Lehmann's bounds on two ¹Σ⁺ levels of He₂H³⁺ (line with spacings R and 3R/2, R = 1.25 bohr)

Two electrons move in the continuum around fixed nuclei: H, He(1) and He(2) lie on a line in that order, with spacings R and 3R/2, where R = 1.25. In atomic units Ĥ = h₁ + h₂ + 1/r₁₂, with h = −∇²/2 − 1/r_H − 2/r_He(1) − 2/r_He(2). Energies omit the nuclear repulsion, 2/1.25 + 4/1.875 + 2/3.125 ≈ 4.373. The point group is C∞v, of whose rotations about the z axis only multiples of 45° are used to sort the states. In the sector ¹Σ⁺ (totally symmetric), the levels are E₀ ≤ E₁ ≤ …, with each multiplet counted once. Enclose the lowest few together.

Energy bounds are rounded outwards (lower ones and ρ down, upper ones up), and certified gaps are rounded up. The height above E₀ and its percentage come from the printed bounds.

The states of h below −0.56 are counted by the eigenvalues above 1 of its Birman–Schwinger kernel. Expanding that in 1950 Sturmians, with a bound on the rest, shows that eigenvalue number 32 is at most 0.972, so there are only 31: 11×σ + 6×π + 3×δ + φ. Gaussian orbitals |i⟩ approximate those, and 3×π + 5×σ + δ more allow for correlation. Bounds on their residuals prove h ≥ Σ eᵢ|i⟩⟨i| − 0.56(1 − P), where P projects on all 44. These are the main ones used below, with their radius about the centre of charge, their mean inverse distance from each kind of centre (which shows where they sit) and their e:

orbital | √⟨r²⟩ | ⟨1/r_H⟩ | ⟨1/r_He(1)⟩ | ⟨1/r_He(2)⟩ | e
1σ | 1.02 | 0.75 | 1.84 | 0.71 | −3.916
2σ | 1.51 | 0.46 | 0.79 | 1.83 | −3.306
3σ | 1.98 | 1.22 | 0.84 | 0.48 | −2.069
4σ | 2.3 | 0.43 | 0.66 | 0.55 | −1.546
5σ | 3.0 | 0.31 | 0.43 | 0.61 | −1.323

Without repulsion a configuration has its bare energy, the sum of its e. A state with an electron outside P is only known to lie above −3.916 − 0.56 = −4.476, a ceiling on every bound from these orbitals. Bazley's projection restores part of the repulsion: by Cauchy–Schwarz, 1/r₁₂ is at least the operator that is (Q r₁₂ Q)⁻¹ on a set Q of configurations and 0 elsewhere, so that replacement lowers every level.

Alone in Q, a configuration is lifted by 1/⟨r₁₂⟩, which is less than its true ⟨1/r₁₂⟩, while the others stay at their bare energies. The lowest few are:

sector | configuration | bare | ⟨r₁₂⟩ | bare + 1/⟨r₁₂⟩ | ⟨1/r₁₂⟩
¹Σ⁺ | (1σ)² | −3.916 − 3.916 = −7.832 | 1.236 | −7.02 | 1.13
¹Σ⁺ | 1σ 2σ | −3.916 − 3.306 = −7.222 | 1.549 | −6.58 | 0.916
¹Σ⁺ | (2σ)² | −3.306 − 3.306 = −6.612 | 1.413 | −5.90 | 1.09
¹Σ⁺ | 1σ 3σ | −3.916 − 2.069 = −5.985 | 1.785 | −5.42 | 0.809
¹Σ⁺ | 1σ 4σ | −3.916 − 1.546 = −5.462 | 2.315 | −5.03 | 0.592
¹Σ⁺ | 2σ 3σ | −3.306 − 2.069 = −5.375 | 2.560 | −4.98 | 0.567
¹Σ⁺ | 1σ 5σ | −3.916 − 1.323 = −5.239 | 3.108 | −4.92 | 0.439

That projection supplies a ρ ≤ Eₙ. Take the lowest n Ritz functions ψ of K correlated Gaussians, with upper bounds λ and residuals r = (Ĥ − λ)ψ. If their matrix of (Ĥ − x)(Ĥ − ρ) has k negative eigenvalues, then at least k levels lie between x and ρ, so Eₙ₋ₖ > x. That is Lehmann's bound. Even with half its kinetic energy, h is certified to stay above −6.3. So with T the electrons' kinetic energy and any s > 0, Ĥ + c ≥ (T + s)/2 for c = 12.6 + s/2. Dividing the product by Ĥ + c gives a weighted bound, in which (ρ + c)μ takes the place of ‖r‖² when x is near λ, for a certified μ ≥ 2⟨r|(T + s)⁻¹|r⟩. For comparison, "one by one" estimates the gap from applying that to single functions from the top down, each taking as its ρ the better of the result for the level above and Bazley's bound on it.

¹Σ⁺ has 16·17/2 (σ⊗σ) + 9·10/2 (π⊗π) + 4·5/2 (δ⊗δ) + 1·2/2 (φ⊗φ) = 192 configurations. With Q made from the lowest orbitals:

orbitals | size of Q | E₀ ≥ | E₁ ≥ | E₂ ≥
1 | 1 | −7.222 | −7.023 | −6.612
2 | 3 | −7.026 | −6.483 | −5.985
3 | 6 | −7.009 | −6.478 | −5.768
5 | 7 | −7.004 | −6.477 | −5.767
8 | 13 | −6.998 | −6.458 | −5.755
13 | 22 | −6.994 | −6.443 | −5.744
18 | 47 | −6.990 | −6.436 | −5.735
31 | 94 | −6.987 | −6.429 | −5.728
37 | 134 | −6.977 | −6.399 | −5.699
44 | 192 | −6.958 | −6.372 | −5.666

Take n = 2, ρ = −5.666, s = 2 and c = 13.6. In brackets is each Ritz value's gap to its weighted lower bound, with both rounded outwards:

K | λ₀ | λ₁ | seconds
8 | −6.857 (1.025) | −6.216 (1.373) | 0.2
16 | −6.901 (0.365) | −6.285 (0.592) | 0.3
32 | −6.921 (0.070) | −6.307 (0.173) | 0.8
64 | −6.924 (0.012) | −6.312 (0.027) | 2.5
128 | −6.9254 (0.0012) | −6.3133 (0.0032) | 8.1
256 | −6.92551 (0.00012) | −6.31345 (0.00029) | 30

At K = 256, the certified gaps compare with the estimates from the matrix's diagonal alone:

level | ‖r‖²/(ρ − λ) | unweighted gap | μ(ρ + c)/(ρ − λ) | weighted gap | one by one
E₀ | 0.216/1.25951 ≈ 0.17 | 0.18 | 1.70×10⁻⁵·7.934/1.25951 ≈ 0.00011 | 0.00012 | 0.00020
E₁ | 0.225/0.64745 ≈ 0.35 | 0.35 | 2.31×10⁻⁵·7.934/0.64745 ≈ 0.00028 | 0.00029 | 0.00028

level | leading configurations (uncertified) | best enclosure | height above E₀
E₀ | (1σ)² 77%, 1σ 2σ 17% | [−6.92563, −6.92551] | —
E₁ | 1σ 2σ 74%, (1σ)² 18% | [−6.31374, −6.31345] | [0.61177, 0.61218] (±0.033%)